A few dressed operators in place of all of T1 and T2: one C–C σ bond and one C–N π bond of the molecule C1=NOC1

The molecule C₂H₃NO (SMILES C1=NOC1, with its heavy atoms numbered from the left). Bond lengths in Å: C1–N 1.29; C1–C4 1.48. We keep 4 electrons in 4 localized RHF/6-31G orbitals, and freeze the other 26. Filled in the mean field: 1 = σ(C1–C4), 2 = π(C1–N). Empty: 3 = π*(C1–N), 4 = σ*(C1–C4).

H = Σ h_pq E_pq + ½ Σ (pq|rs)(E_pq E_rs − δ_qr E_ps), where E_pq = a_p†a_q + b_p†b_q, and a and b annihilate up and down electrons. Our bounds are for this finite model, defined by these rounded integrals, with h_pq = h_qp, (pq|rs) = (qp|rs) = (rs|pq) and all others zero. All energies are in millihartree.
h11 = −2270, h22 = −1724, h33 = −1436, h44 = −1282, h14 = −131, h23 = −128
(11|11) = 706, (11|22) = 384, (11|33) = 412, (11|44) = 637, (22|22) = 495, (22|33) = 499, (22|44) = 380, (33|33) = 525, (33|44) = 411, (44|44) = 625
(12|12) = 18, (13|13) = 20, (14|14) = 155, (23|23) = 160, (24|24) = 12, (34|34) = 19
(11|14) = 6, (11|23) = 92, (22|14) = 69, (22|23) = −38, (33|14) = 80, (33|23) = −25, (44|14) = 2, (44|23) = 90
(12|13) = 18, (12|24) = 13, (12|34) = 17, (13|24) = 14, (13|34) = 18, (14|23) = 42, (24|34) = 14

Can we bound the energy E of the lowest singlet to within 0.3 with a few well-chosen sums of cubic operators? The variational 2-RDM (two-electron reduced density matrix) lower bound, or bootstrap, is a semidefinite program. Its unknowns are the one- and two-body moments (expectation values), and it minimizes ⟨H⟩ under conditions that the true state meets. The moments that it finds, the minimizer, need not be those of any state. They can be taken real, and averaged over spin rotations and the changes of orbitals' signs that leave H unchanged. We start with the sum rules ⟨N⟩ = 4, ⟨E_pq N⟩ = 4⟨E_pq⟩ and ⟨S²⟩ = 0, and with ⟨O†O⟩ ≥ 0 for every O that removes two electrons (the P condition), adds two (Q) or moves one (G). The three-index conditions T1 and T2 are large, so we impose them only on a few chosen operators, such as eigenvectors of their matrices at the current minimizer. Each can give a separate inequality, or a row of a small matrix, which covers their combinations too. At each step we try further conditions, shortlist them by their results, and from that list keep the cheapest that meets the target, or else the cheapest that gains at least two thirds as much as the best.

For orbital 1, say, α1 = a1†a1, β1 = b1†b1, α1′ = 1 − α1, n1 = E11, m1 = 2 − n1, S1 is its spin, and d1 projects on double occupation. A configuration lists the number of electrons in each orbital. The upper bound comes from a truncated configuration-interaction (CI) trial state, here CI with a fixed number of electrons in each group of orbitals (2 in {1,4}, 2 in {2,3}), at −5336.419. Its main configurations, with their weights rounded down, are 2200 94.8%, 2020 4.2%, 0202 0.61%, 1111 0.18%, 0022 0.03%. We build several such states with the help of full CI, which is affordable here, and pick one with a small error. Full CI also guides the search, by showing how much is left to gain. Numbers are computed in floating point unless they are called proved. Proved bounds are rounded outwards. Unproved energies and gains can be off by 1 in their last digit, as we round them so that they add up. Working uses the printed numbers, an expectation value given without working uses the unrounded moments, and a 0 may be a small number rounded.

Step 1. P, Q and G give −5338.096, which leaves a gap of 1.677. We show a few of the moments, rounded, in units of 10⁻⁴. We mostly pick ones that differ a lot from the trial state's, or that a test below depends on.
moment | meaning | trial state | minimizer
m1m2 | holes in σ(C1–C4) times holes in π(C1–N) | 32 | 93
m1n3 | holes in σ(C1–C4) times electrons in π*(C1–N) | 32 | 93
m2n4 | holes in π(C1–N) times electrons in σ*(C1–C4) | 32 | 93
n3n4 | electrons in π*(C1–N) times electrons in σ*(C1–C4) | 32 | 93
E41² | a pair from σ(C1–C4) to σ*(C1–C4) | −1607 | −1697
E21E43 | electrons from σ(C1–C4) to π(C1–N) and from π*(C1–N) to σ*(C1–C4) | −238 | −302
E31E42 | electrons from σ(C1–C4) to π*(C1–N) and from π(C1–N) to σ*(C1–C4) | −215 | −339
Against the trial state, the minimizer changes the terms of H that move no electrons by +1.78. Among the others, it saves most on moving a pair from σ(C1–C4) to σ*(C1–C4) (−1.40), then two electrons from σ(C1–C4) and π(C1–N) to π*(C1–N) and σ*(C1–C4) (−0.99), then a pair from σ(C1–C4) to π*(C1–N) (−0.87).

Erdahl's T1 condition is ⟨O†O + OO†⟩ ≥ 0 for any sum O of products of three annihilators. The three-body terms cancel. T2 is like T1, but for products of a creator followed by two annihilators.
We count one eigenvector for each spin multiplet, and mark the quartets with a star. T1's lowest eigenvalues are −22, −22, −21, −21, −8.8, −8.0. T2's lowest eigenvalues are −39, −38, −37, −35, −30, −29. The lowest eigenvector of T2 begins 0.60 a3†a4b3 − 0.41 a2†b3a1 − 0.40 b2†b3b1 + 0.32 b3†b4b3 + 0.28 a4†b4a4 − 0.28 a3†b4a3. These terms carry 95% of its weight, and on their own give ⟨O†O + OO†⟩ = 60, so the small terms are what makes it negative.

To find the numbered tests, we scan thousands of simple three-index inequalities at the minimizer, and pick a few that it breaks, favouring short ones with a large estimated gain.

(1) This tests the amplitude for moving two electrons from σ(C1–C4) and π*(C1–N) to π(C1–N) and σ*(C1–C4) with the T2 operators u = E21a4, v = E34a4 and w = E12a4, writing (u,v) for ⟨u†v + vu†⟩.
(u,u) = ⟨m1 − ½ m1m2 − ½ m1n4 + ½ m2n4 − 2 S1·S2⟩ = 162 − ½(93) − ½(318) + ½(93) − 2(−5) = 13
(v,v) = ⟨½ n3 + d4 − ½ n3n4⟩ = ½(889) + 78 − ½(93) = 476
(w,w) = ⟨m2 − ½ m1m2 + ½ m1n4 − ½ m2n4 − 2 S1·S2⟩ = 889 − ½(93) + ½(318) − ½(93) − 2(−5) = 965
(u,v) = ⟨½ E21E43⟩ = ½(−302) = −151
(u,w) = ⟨E21²⟩ = 73
(v,w) = ⟨½ E12E43⟩ = ½(−6) = −3
For O = 10u + 3v − w, (O,O) = 100(13) + 9(476) + 965 + 60(−151) − 20(73) − 6(−3) = −3953, which is impossible. The trial state gives 1761.

T2′ extends T2 by letting each of its two squares add its own single annihilators, on any of the same orbitals, to O. Three sets in braces give the orbitals for each of O's three factors. Eigenvectors halfway to the trial state are taken at the mean of its moments and the minimizer's. Hastings's perturbative operators are [T, a_p] for empty p and [T†, a_p] for filled p, where T = ½ Σ (pi|qj) E_pi E_qj/(ε_i + ε_j − ε_p − ε_q), over filled i, j and empty p, q, has the double excitations of first-order perturbation theory, and ε is the diagonal of the Fock matrix.
A condition's cost is its number of Lagrange multipliers: one for an equation or inequality, and r(r + 1)/2 for each spin block with r rows, which makes 424 for P, Q and G. Its gain is the rise in the bound when we add it and solve again.
To search for good orbitals for a type of condition, we estimate the gains of many choices, solve with up to three of the most promising, and list the best. Other candidates may just take the orbitals of a numbered test. In all we solve with 13 conditions, and list 12.
condition | cost | gain
lowest T1 eigenvector | 1 | 0.872
4 lowest T1 eigenvectors as separate inequalities | 4 | 0.964
4 lowest T2 eigenvectors as separate inequalities | 4 | 0.951
(1) with any coefficients | 6 | 0.792
4 lowest T1 eigenvectors as one matrix | 10 | 0.966
4 lowest T1 eigenvectors halfway to the trial state as one matrix | 10 | 1.022
4 lowest T2 eigenvectors as one matrix | 10 | 0.954
4 lowest T2 eigenvectors halfway to the trial state as one matrix | 10 | 1.037
T2 on {2,3}†{4}{1,4} | 24 | 0.729
8 lowest T2 eigenvectors as one matrix | 36 | 1.012
T2′ on the commutators [H, a_p] | 78 | 0.000
T2′ on the perturbative operators | 78 | 0.231
We keep the lowest T1 eigenvector, and the gap falls to 0.805.

Step 2.
moment | meaning | trial state | minimizer
n3n4 | electrons in π*(C1–N) times electrons in σ*(C1–C4) | 32 | 56
S1·S2 | spin correlation of σ(C1–C4) and π(C1–N) | −13 | −4
E31² | a pair from σ(C1–C4) to π*(C1–N) | 0 | −468
E32² | a pair from π(C1–N) to π*(C1–N) | −4052 | −4086
E43² | a pair from π*(C1–N) to σ*(C1–C4) | 0 | 78

T1's lowest eigenvalues are −15, −12, −11, −10, −4.3, −2.9. T2's lowest eigenvalues are −23, −22, −21, −19, −16, −15*. The lowest eigenvector of T2 begins 0.48 a1†a2b1 + 0.33 b2†b4b1 + 0.30 b1†b2b1 + 0.30 a2†a4b1 − 0.30 a3†a4b1. These terms carry 61% of its weight, and on their own give ⟨O†O + OO†⟩ = 894.

(2) This tests the amplitude for moving a pair from π*(C1–N) to σ*(C1–C4) with the T2 operators u = E31a4, v = E41a3 and w = E43a1.
(u,u) = ⟨n4 + ½ m1n3 − ½ m1n4 − ½ n3n4 − 2 S1·S3⟩ = −7, which is already impossible
(v,v) = ⟨n3 − ½ m1n3 + ½ m1n4 − ½ n3n4 − 2 S1·S4⟩ = 1001
(w,w) = ⟨n3 − ½ m1n3 + ½ m1n4 − ½ n3n4 − 2 S3·S4⟩ = 1008
(u,v) = ⟨−½ E43²⟩ = −39
(u,w) = ⟨−½ E43²⟩ = −39
(v,w) = ⟨−½ n3 + ¼ m1n3 − ¼ m1n4 + ¼ n3n4 − S1·S3 + S1·S4 + S3·S4⟩ = −517
For O = 19u + v + w, (O,O) = 361(−7) + 1001 + 1008 + 38(−39) + 38(−39) + 2(−517) = −4516, which is impossible. The trial state gives 1844.

We solve with 12 conditions, and list 10.
condition | cost | gain
lowest T2 eigenvector | 1 | 0.141
4 lowest T1 eigenvectors as separate inequalities | 4 | 0.154
4 lowest T2 eigenvectors as separate inequalities | 4 | 0.169
(2) with any coefficients | 6 | 0.115
8 lowest T1 eigenvectors as separate inequalities | 8 | 0.243
8 lowest T2 eigenvectors as separate inequalities | 8 | 0.172
4 lowest T1 eigenvectors as one matrix | 10 | 0.162
4 lowest T2 eigenvectors as one matrix | 10 | 0.170
4 lowest T1 eigenvectors in one matrix with those kept | 15 | 0.185
T2 on {1,3}†{4}{1,3} | 46 | 0.227
We keep the 4 lowest T2 eigenvectors as separate inequalities, and the gap falls to 0.636.

Step 3.
moment | meaning | trial state | minimizer
m2 | holes in π(C1–N) | 879 | 891
n3 | electrons in π*(C1–N) | 879 | 893
m2n3 | holes in π(C1–N) times electrons in π*(C1–N) | 1738 | 1768
E21² | a pair from σ(C1–C4) to π(C1–N) | 0 | 64
E31² | a pair from σ(C1–C4) to π*(C1–N) | 0 | −285

T1's lowest eigenvalues are −5.8, −5.4, −5.3, −5.1, −1.7, −1.5. T2's lowest eigenvalues are −9.6, −9.5, −9.1, −9.0, −6.3, −6.2.

(3) This tests the amplitude for moving a pair from σ(C1–C4) to π(C1–N) with the T2 operators u = E13a2, v = E12a3 and w = E23a1.
(u,u) = ⟨m2 − ½ m1m2 + ½ m1n3 − ½ m2n3 − 2 S1·S3⟩ = −2, which is already impossible
(v,v) = ⟨m2 − ½ m1m2 + ½ m1n3 − ½ m2n3 − 2 S1·S2⟩ = 33
(w,w) = ⟨m1 − ½ m1m2 − ½ m1n3 + ½ m2n3 − 2 S2·S3⟩ = 1010
(u,v) = ⟨−½ m2 + ¼ m1m2 − ¼ m1n3 + ¼ m2n3 + S1·S2 + S1·S3 − S2·S3⟩ = −7
(u,w) = ⟨−½ E21²⟩ = −32
(v,w) = ⟨−½ E21²⟩ = −32
For O = 20u + 6v + w, (O,O) = 400(−2) + 36(33) + 1010 + 240(−7) + 40(−32) + 12(−32) = −1946, which is impossible. The trial state gives 1230. Mixing in 1946/3176 ≈ 61% of the trial state would repair it, so alone it can close at most that much of the gap.

condition | cost | gain
(3) alone | 1 | 0.043
4 lowest T1 eigenvectors as separate inequalities | 4 | 0.138
4 lowest T2 eigenvectors as separate inequalities | 4 | 0.158
T2 on {1}†{2}{3} | 4 | 0.023
8 lowest T1 eigenvectors as separate inequalities | 8 | 0.211
8 lowest T2 eigenvectors as separate inequalities | 8 | 0.196
4 lowest T1 eigenvectors as one matrix | 10 | 0.138
4 lowest T2 eigenvectors as one matrix | 10 | 0.162
4 lowest T1 eigenvectors in one matrix with those kept | 15 | 0.160
4 lowest T2 eigenvectors in one matrix with those kept | 36 | 0.185
T2′ on the commutators [H, a_p] | 78 | 0.000
We keep the 4 lowest T2 eigenvectors as separate inequalities, and the gap falls to 0.478.

Step 4.
moment | meaning | trial state | minimizer
m2 | holes in π(C1–N) | 879 | 887
n3 | electrons in π*(C1–N) | 879 | 889
m2n3 | holes in π(C1–N) times electrons in π*(C1–N) | 1738 | 1758
E32² | a pair from π(C1–N) to π*(C1–N) | −4052 | −4073
E42E13 | electrons from π(C1–N) to σ*(C1–C4) and from π*(C1–N) to σ(C1–C4) | 0 | 7
Against the trial state, the minimizer changes the terms of H that move no electrons by +0.67. Among the others, it saves most on moving a pair from π(C1–N) to π*(C1–N) (−0.35), then a pair from σ(C1–C4) to π*(C1–N) (−0.31), then a pair from σ(C1–C4) to σ*(C1–C4) (−0.27).

T1's lowest eigenvalues are −2.8, −2.8, −2.6, −2.4, −1.3, −1.0. T2's lowest eigenvalues are −4.8, −4.8, −4.4, −4.3, −3.7, −3.5.

(4) This tests the amplitude for moving two electrons from π(C1–N) and π*(C1–N) to σ(C1–C4) and σ*(C1–C4) with the T1 operators u = b1a3a4, v = a2a3b3 and w = a1a3b4.
(u,u) = ⟨β1α3α4 + β1′α3′α4′⟩ = ⟨½ m1 − ¼ m1n3 − ¼ m1n4 + ¼ n3n4 − ⅓ S1·S3 − ⅓ S1·S4 + ⅓ S3·S4⟩ = ½(154) − ¼(34) − ¼(286) + ¼(33) − ⅓(4) − ⅓(−5) + ⅓(−14) ≈ 0.9
(v,v) = ⟨α2α3β3 + α2′α3′β3′⟩ = ⟨½ m2 + d3 − ½ m2n3⟩ = ½(887) + 435 − ½(1758) = −0.5, which is already impossible
(w,w) = ⟨α1α3β4 + α1′α3′β4′⟩ = ⟨½ m1 − ¼ m1n3 − ¼ m1n4 + ¼ n3n4 + ⅓ S1·S3 − ⅓ S1·S4 − ⅓ S3·S4⟩ = ½(154) − ¼(34) − ¼(286) + ¼(33) + ⅓(4) − ⅓(−5) − ⅓(−14) ≈ 12.9
(u,v) = ⟨−a4†b1†b3a2⟩ = ⟨−⅙ E12E43 − ⅓ E42E13⟩ = −⅙(−12) − ⅓(7) ≈ −0.3
(u,w) = ⟨−a1†b4†b1a4⟩ = ⟨⅔ S1·S4⟩ = ⅔(−5) ≈ −3.3
(v,w) = ⟨a1†b4†b3a2⟩ = ⟨⅓ E12E43 + ⅙ E42E13⟩ = ⅓(−12) + ⅙(7) ≈ −2.8
For O = 2u + 2v + w, (O,O) = 4(0.9) + 4(−0.5) + 12.9 + 8(−0.3) + 4(−3.3) + 4(−2.8) = −12.3, which is impossible. The trial state gives 2.4.

We solve with 11 conditions, and list 10.
condition | cost | gain
4 lowest T1 eigenvectors as separate inequalities | 4 | 0.098
4 lowest T2 eigenvectors as separate inequalities | 4 | 0.089
(4) with any coefficients | 6 | 0.134
4 lowest T1 eigenvectors as one matrix | 10 | 0.105
4 lowest T1 eigenvectors halfway to the trial state as one matrix | 10 | 0.098
4 lowest T2 eigenvectors as one matrix | 10 | 0.094
4 lowest T2 eigenvectors halfway to the trial state as one matrix | 10 | 0.089
4 lowest T1 eigenvectors in one matrix with those kept | 15 | 0.107
T1 on {4}{1,2}{1,2,4} | 22 | 0.026
4 lowest T2 eigenvectors in one matrix with those kept | 78 | 0.182
We keep the 4 lowest T2 eigenvectors in one matrix with those kept, and the gap falls to 0.296.

These four additions cost 87, and meet the target. Leaving out each addition in turn would lose 0.000, 0.000, 0.000 and 0.182. So step 2's addition, the costliest that the target can spare, could now be dropped, which would save 4 and leave a gap of 0.296. For comparison, P, Q and G would leave 0.215 with all of T1 at a cost of 220, or 0.179 with all of T2′ at a cost of 2928.

For the conditions that we kept, the Lagrange multipliers write H as a constant plus terms with nonnegative expectation values (a sum-of-squares certificate, too long to print). Rounding them and the trial state, checking in exact arithmetic and rounding the result outwards proves −5336.715 ≤ E ≤ −5336.418.
Evaluating the certificate in the trial state shows where the remaining gap is, rounded so as to add up: 0.054 in P, 0.049 in Q, 0.029 in G and 0.164 in step 4's addition. The other conditions have under 0.001 each. Full CI gives −5336.593, so 0.174 of the gap is the trial state's own error.